Staging in an intercalation compound, with V₁, V₂, V₃, V₄ and μ

Each gallery of an infinite layered host is empty or full, n = 0 or 1. The energy is the sum over i of w = V₁nᵢ₋₁nᵢ + V₂nᵢ₋₂nᵢ + V₃nᵢ₋₃nᵢ + V₄nᵢ₋₄nᵢ − μnᵢ. Bound the least energy per gallery, E₀, over all sequences, for (V₁, V₂, V₃, V₄, μ) = (2, 1, −1, −2, 1), (2, 4, −3, 5, 7) and (−2, 3, 1, 3, 2).

A sequence is a walk v → v′ on 16 states, the last four symbols, and w(x) is the cost of appending x. For any function u, u(v′) − u(v) telescopes, so E₀ ≥ min [w + u(v′) − u(v)] over all steps. Any cycle's mean cost is an upper bound, and the best u reaches the minimum mean cycle.

For (2, 1, −1, −2, 1), no step is cheaper than appending 1 to 1100, so E₀ ≥ −1 − 2 − 1 = −4. Let fₖ(v) = min [w + fₖ₋₁(v′)], with f₀ = 0, be the least cost of k steps from v.

v | w(0) | w(1) | f₁ | f₂ | f₃ | f₄ | f₅ | f₆
0000 | 0 | −1 | −1 | −1 | −1 | −3 | −4 | −5
0001 | 0 | 1 | 0 | 0 | −2 | −3 | −4 | −4
0010 | 0 | 0 | 0 | −2 | −3 | −3 | −4 | −7
0011 | 0 | 2 | 0 | −1 | −4 | −5 | −5 | −7
0100 | 0 | −2 | −2 | −3 | −3 | −4 | −7 | −8
0101 | 0 | 0 | 0 | −2 | −2 | −4 | −5 | −6
0110 | 0 | −1 | −1 | −4 | −5 | −5 | −7 | −9
0111 | 0 | 1 | 0 | −3 | −5 | −5 | −6 | −9
1000 | 0 | −3 | −3 | −3 | −3 | −5 | −6 | −7
1001 | 0 | −1 | −1 | −1 | −2 | −5 | −6 | −6
1010 | 0 | −2 | −2 | −2 | −4 | −4 | −6 | −7
1011 | 0 | 0 | 0 | −1 | −4 | −5 | −5 | −7
1100 | 0 | −4 | −4 | −5 | −5 | −6 | −9 | −10
1101 | 0 | −2 | −2 | −2 | −3 | −6 | −7 | −7
1110 | 0 | −3 | −3 | −5 | −5 | −6 | −9 | −10
1111 | 0 | −1 | −1 | −3 | −5 | −6 | −7 | −9

Cutting the walk into free pieces of k steps gives E₀ ≥ min fₖ/k = −4, −5/2, −5/3, −3/2, −9/5, −5/3. Karp's algorithm finds the cycle (0011), which gives E₀ ≤ −5/4, leaving gaps of 169%, 77%, 26%, 15%, 34%, 26%. Gaps are relative to the full range of the energy per gallery, from the minimum to the maximum mean cycle, 13/8. Take u = min [fₖ + (5/4)k] over k = 0 to 6. Then no excess Δ = w + u(v′) − u(v) + 5/4 is negative:

v | u | Δ(0) | Δ(1)
0000 | 0 | 5/4 | 1/4
0001 | 0 | 5/4 | 2
0010 | 0 | 1/2 | 5/4
0011 | −1/4 | 0 | 2
0100 | −3/4 | 1/4 | 0
0101 | 0 | 1/2 | 1
0110 | −3/2 | 0 | 3/4
0111 | −3/2 | 0 | 9/4
1000 | −7/4 | 3 | 0
1001 | 0 | 5/4 | 0
1010 | −3/4 | 5/4 | 0
1011 | −1/4 | 0 | 0
1100 | −11/4 | 9/4 | 0
1101 | −1 | 3/2 | 0
1110 | −11/4 | 5/4 | 0
1111 | −3/2 | 0 | 1/4

Δ vanishes along 0011 → 0110 → 1100 → 1001 → 0011, which repeats (0011), with spacings 3 and 1, so E₀ = (V₁ + V₃ + 2V₄ − 2μ)/4 = −5/4. The only other such cycle, (0111), shares no state with it, so there is no residual entropy. Now vary μ alone. As E₀ is concave, certificates at the crossings and limits (not shown) prove the whole table.

a ground state | E₀ | range
(0) | 0 | μ ≤ −2
(0001) | (−2 − μ)/4 | −2 ≤ μ ≤ −1
(0011) | (−3 − 2μ)/4 | −1 ≤ μ ≤ 1
(0111) | (−2 − 3μ)/4 | 1 ≤ μ ≤ 2
(1) | −μ | μ ≥ 2

For (2, 4, −3, 5, 7), no step is cheaper than appending 1 to 0100, so E₀ ≥ −3 − 7 = −10.

v | w(0) | w(1) | f₁ | f₂ | f₃ | f₄ | f₅ | f₆ | f₇
0000 | 0 | −7 | −7 | −12 | −13 | −18 | −21 | −24 | −28
0001 | 0 | −5 | −5 | −6 | −11 | −14 | −17 | −21 | −23
0010 | 0 | −3 | −3 | −11 | −11 | −17 | −21 | −21 | −27
0011 | 0 | −1 | −1 | −6 | −9 | −9 | −16 | −18 | −19
0100 | 0 | −10 | −10 | −10 | −13 | −21 | −21 | −27 | −31
0101 | 0 | −8 | −8 | −8 | −14 | −17 | −17 | −24 | −26
0110 | 0 | −6 | −6 | −9 | −9 | −16 | −18 | −19 | −27
0111 | 0 | −4 | −4 | −4 | −5 | −9 | −11 | −16 | −20
1000 | 0 | −2 | −2 | −7 | −12 | −13 | −18 | −21 | −24
1001 | 0 | 0 | 0 | −3 | −11 | −11 | −17 | −21 | −21
1010 | 0 | 2 | 0 | −10 | −10 | −13 | −21 | −21 | −27
1011 | 0 | 4 | 0 | −6 | −9 | −9 | −16 | −18 | −19
1100 | 0 | −5 | −5 | −5 | −8 | −16 | −16 | −22 | −26
1101 | 0 | −3 | −3 | −3 | −10 | −12 | −13 | −21 | −21
1110 | 0 | −1 | −1 | −5 | −5 | −11 | −16 | −16 | −22
1111 | 0 | 1 | 0 | −1 | −5 | −5 | −11 | −16 | −16

So E₀ ≥ min fₖ/k = −10, −6, −14/3, −21/4, −21/5, −9/2, −31/7. Karp's algorithm finds the cycle (00101101), which gives E₀ ≤ −27/8, leaving gaps of 151%, 60%, 30%, 43%, 19%, 26%, 24%. Gaps are relative to the full range, 35/8. Take u = min [fₖ + (27/8)k] over k = 0 to 7. Then no excess Δ = w + u(v′) − u(v) + 27/8 is negative:

v | u | Δ(0) | Δ(1)
0000 | −21/4 | 27/8 | 0
0001 | −13/8 | 3/4 | 0
0010 | −17/4 | 1/8 | 0
0011 | 0 | 0 | 7/4
0100 | −15/2 | 9 | 0
0101 | −37/8 | 31/8 | 0
0110 | −27/8 | 17/4 | 0
0111 | −5/8 | 4 | 0
1000 | −15/8 | 0 | 13/8
1001 | −7/8 | 0 | 17/4
1010 | −33/8 | 0 | 39/8
1011 | 0 | 0 | 27/4
1100 | −5/2 | 4 | 0
1101 | −3/4 | 0 | 9/8
1110 | 0 | 7/8 | 13/8
1111 | 0 | 27/8 | 35/8

Δ vanishes along 1101 → 1010 → 0100 → 1001 → 0010 → 0101 → 1011 → 0110 → 1101, which repeats (00101101), with spacings 3, 2, 1 and 2, so E₀ = (V₁ + 2V₂ + 3V₃ − 4μ)/8 = −27/8. No other cycle ties. A cheapest fault, …(00101101) 00100101101 (00101101)…, pays 1/8 on 0010 → 0100. Now vary μ alone.

a ground state | E₀ | range
(0) | 0 | μ ≤ −3
(001) | (−3 − μ)/3 | −3 ≤ μ ≤ 27/4
(00101101) | (1 − 4μ)/8 | 27/4 ≤ μ ≤ 37/4
(011) | (5 − 2μ)/3 | 37/4 ≤ μ ≤ 19
(1) | 8 − μ | μ ≥ 19

For (−2, 3, 1, 3, 2), no step is cheaper than appending 1 to 0001, so E₀ ≥ −2 − 2 = −4.

v | w(0) | w(1) | f₁ | f₂ | f₃ | f₄ | f₅
0000 | 0 | −2 | −2 | −6 | −7 | −7 | −7
0001 | 0 | −4 | −4 | −5 | −5 | −5 | −5
0010 | 0 | 1 | 0 | −2 | −2 | −3 | −6
0011 | 0 | −1 | −1 | −1 | −1 | −1 | −3
0100 | 0 | −1 | −1 | −2 | −3 | −6 | −7
0101 | 0 | −3 | −3 | −3 | −3 | −3 | −3
0110 | 0 | 2 | 0 | 0 | 0 | −3 | −6
0111 | 0 | 0 | 0 | 0 | 0 | 0 | −3
1000 | 0 | 1 | 0 | −3 | −6 | −7 | −7
1001 | 0 | −1 | −1 | −2 | −2 | −2 | −3
1010 | 0 | 4 | 0 | −1 | −2 | −3 | −6
1011 | 0 | 2 | 0 | 0 | 0 | 0 | −3
1100 | 0 | 2 | 0 | 0 | −3 | −6 | −7
1101 | 0 | 0 | 0 | 0 | −1 | −2 | −3
1110 | 0 | 5 | 0 | 0 | 0 | −3 | −6
1111 | 0 | 3 | 0 | 0 | 0 | 0 | −3

So E₀ ≥ min fₖ/k = −4, −3, −7/3, −7/4, −7/5. Karp's algorithm finds the cycle (000011), which gives E₀ ≤ −1, leaving gaps of 75%, 50%, 33%, 19%, 10%. Gaps are relative to the full range, 4. Take u = min [fₖ + k] over k = 0 to 5. Then no excess Δ = w + u(v′) − u(v) + 1 is negative:

v | u | Δ(0) | Δ(1)
0000 | −4 | 1 | 0
0001 | −3 | 3 | 0
0010 | −1 | 0 | 1
0011 | 0 | 0 | 0
0100 | −2 | 0 | 2
0101 | −2 | 2 | 0
0110 | −1 | 0 | 4
0111 | 0 | 0 | 1
1000 | −3 | 0 | 2
1001 | 0 | 0 | 0
1010 | −1 | 0 | 4
1011 | 0 | 0 | 3
1100 | −2 | 0 | 5
1101 | 0 | 0 | 1
1110 | −1 | 0 | 7
1111 | 0 | 0 | 4

Δ vanishes along 0011 → 0110 → 1100 → 1000 → 0000 → 0001 → 0011, which repeats (000011), with spacings 5 and 1, so E₀ = (V₁ − 2μ)/6 = −1. Other cycles, such as (0000111), have no excess either. In all, 9 steps on 8 states lie on such cycles. The largest eigenvalue of their adjacency matrix is the root 1.1128 of x⁷ − x − 1, whose logarithm, 0.107, is the residual entropy per gallery. Now vary μ alone.

a ground state | E₀ | range
(0) | 0 | μ ≤ −1
(000011) | (−1 − μ)/3 | −1 ≤ μ ≤ 2
(0000111) | (−1 − 3μ)/7 | 2 ≤ μ ≤ 15/4
(00001111) | (1 − 4μ)/8 | 15/4 ≤ μ ≤ 25/4
(0001111) | (4 − 4μ)/7 | 25/4 ≤ μ ≤ 8
(001111) | (4 − 2μ)/3 | 8 ≤ μ ≤ 11
(1) | 5 − μ | μ ≥ 11